A strict-correlation bound on the ground state of three electrons hopping on 9 sites of a simple cubic lattice

A finite lattice model has three spin-polarized electrons, at most one per site. The sites are A (0,1,0), B (0,2,0), C (1,2,0), D (0,1,1), E (1,1,1), F (0,2,1), G (1,2,1), H (0,0,2), J (0,1,2). The Coulomb pair energy 60/r is rounded to w = 60, 42, 35, 30, 27, 24, 21, 20 at squared distances r² = 1, 2, 3, 4, 5, 6, 8, 9. A trap 6r² around D gives the rounded site energies v = A 6, B 12, C 18, D 0, E 6, F 6, G 12, H 12, J 6. With n_i counting the particles on site i, the Hamiltonian is Ĥ = T + Σ v_i n_i + W, where W is the total repulsion and T hops with amplitude −t = −15 along the bonds AB, AD, BC, BF, CG, DE, DF, DJ, EG, FG, HJ. E₀ is its lowest eigenvalue.

Bounds are rounded outwards (lower ones down, upper ones up). Gaps come from the printed numbers.

The pair energies are
   B  C  D  E  F  G  H  J
A 60 42 60 42 42 35 27 30
B    60 42 35 60 42 21 27
C       35 42 42 60 20 24
D          60 60 42 42 60
E             42 60 35 42
F                60 27 42
G                   24 35
H                      60

Upper bounds. Without hopping, the best configuration (list of occupied sites) is AGH, with repulsion 35 + 27 + 24 = 86 and site energy 30, so E₀ ≤ 116. A trial vector from diagonalizing 84 states gives E₀ ≤ 59.05, with ⟨n⟩ = A 0.53, B 0.35, C 0.12, D 0.13, E 0.23, F 0.16, G 0.51, H 0.57, J 0.39 (rounding makes them total 2.99). Gaps are relative to the 56.95 that hopping gains.

Lower bounds. For any potential u, Ĥ = (T + Σ (v_i + u_i) n_i) + (W − Σ u_i n_i). The first part describes free fermions, and is at least the sum of its lowest filled levels, which are rounded down here. The second is classical, and is at least its minimum over the 84 configurations.
1. Take u = 0. The filled levels sum to −34.53 − 13.04 − 6.30 = −53.87. The classical minimum is 86, at AGH. So E₀ ≥ 32.13 (gap 47%).
2. Take u = −v, which leaves bare hopping. The filled levels sum to −40.91 − 21.84 − 15.00 = −77.75. The classical minimum is 86 + 30 = 116, at AGH. So E₀ ≥ 38.25 (gap 37%).
3. Take the mean field of the trial occupations, Σ_{j≠i} w_ij ⟨n_j⟩, rounded and shifted: u = (17, 28, 38, 65, 43, 50, 19, 0, 26). The filled levels sum to 0.88 + 4.94 + 16.96 = 22.78. The classical minimum is 137 − 153 = −16, at CDF. So E₀ ≥ 6.78 (gap 92%).
4. Maximize over u, which is Kohn–Sham theory with the strictly correlated functional, and round: u = (19, 20, 12, 39, 24, 31, 21, 0, 14). The filled levels sum to −8.87 − 0.06 + 14.49 = 5.56. The classical minimum is 96 − 50 = 46, at AFH (tied with AGH, AGJ, BDG, BDH, BEJ, BGH, CDH and CFH). So E₀ ≥ 51.56 (gap 13%).

Before u is rounded, mixtures of the free ground states and of the classical minima share one density, A 0.53, B 0.30, C 0.17, D 0.20, E 0.24, F 0.17, G 0.45, H 0.53, J 0.42 (uncertified; rounding makes them total 3.01). The determinant of the filled levels is itself a trial state, with energy at most 61.1. The gap of 7.49 has two sources: the trial vector lies 1.51 above step 4's sum of levels and 5.98 above its classical minimum. Eight of the vector's likeliest configurations are
configuration | repulsion W | Σu | W − Σu above its minimum | probability
AGH | 35 + 27 + 24 = 86 | 40 | 0 | 0.144
AGJ | 35 + 30 + 35 = 100 | 54 | 0 | 0.104
BGH | 42 + 21 + 24 = 87 | 41 | 0 | 0.095
BGJ | 42 + 27 + 35 = 104 | 55 | 3 | 0.067
BEH | 35 + 21 + 35 = 91 | 44 | 1 | 0.054
AFH | 42 + 27 + 27 = 96 | 50 | 0 | 0.051
AEH | 42 + 27 + 35 = 104 | 43 | 15 | 0.047
BEJ | 35 + 27 + 42 = 104 | 58 | 0 | 0.042

Changing the hopping, with u optimized anew and each gap relative to that hopping's gain:
t | E₀ ≥, with u = 0 | E₀ ≥, best u | E₀ ≤ | gap
1 | 96.9 | 114.51 | 115.26 | 101%
3 | 90.4 | 107.26 | 110.43 | 57%
10 | 57.4 | 75.48 | 82.11 | 20%
15 | 32.1 | 51.56 | 59.05 | 13%
30 | −45.0 | −23.07 | −13.93 | 7.0%
100 | −407.3 | −382.70 | −371.06 | 2.4%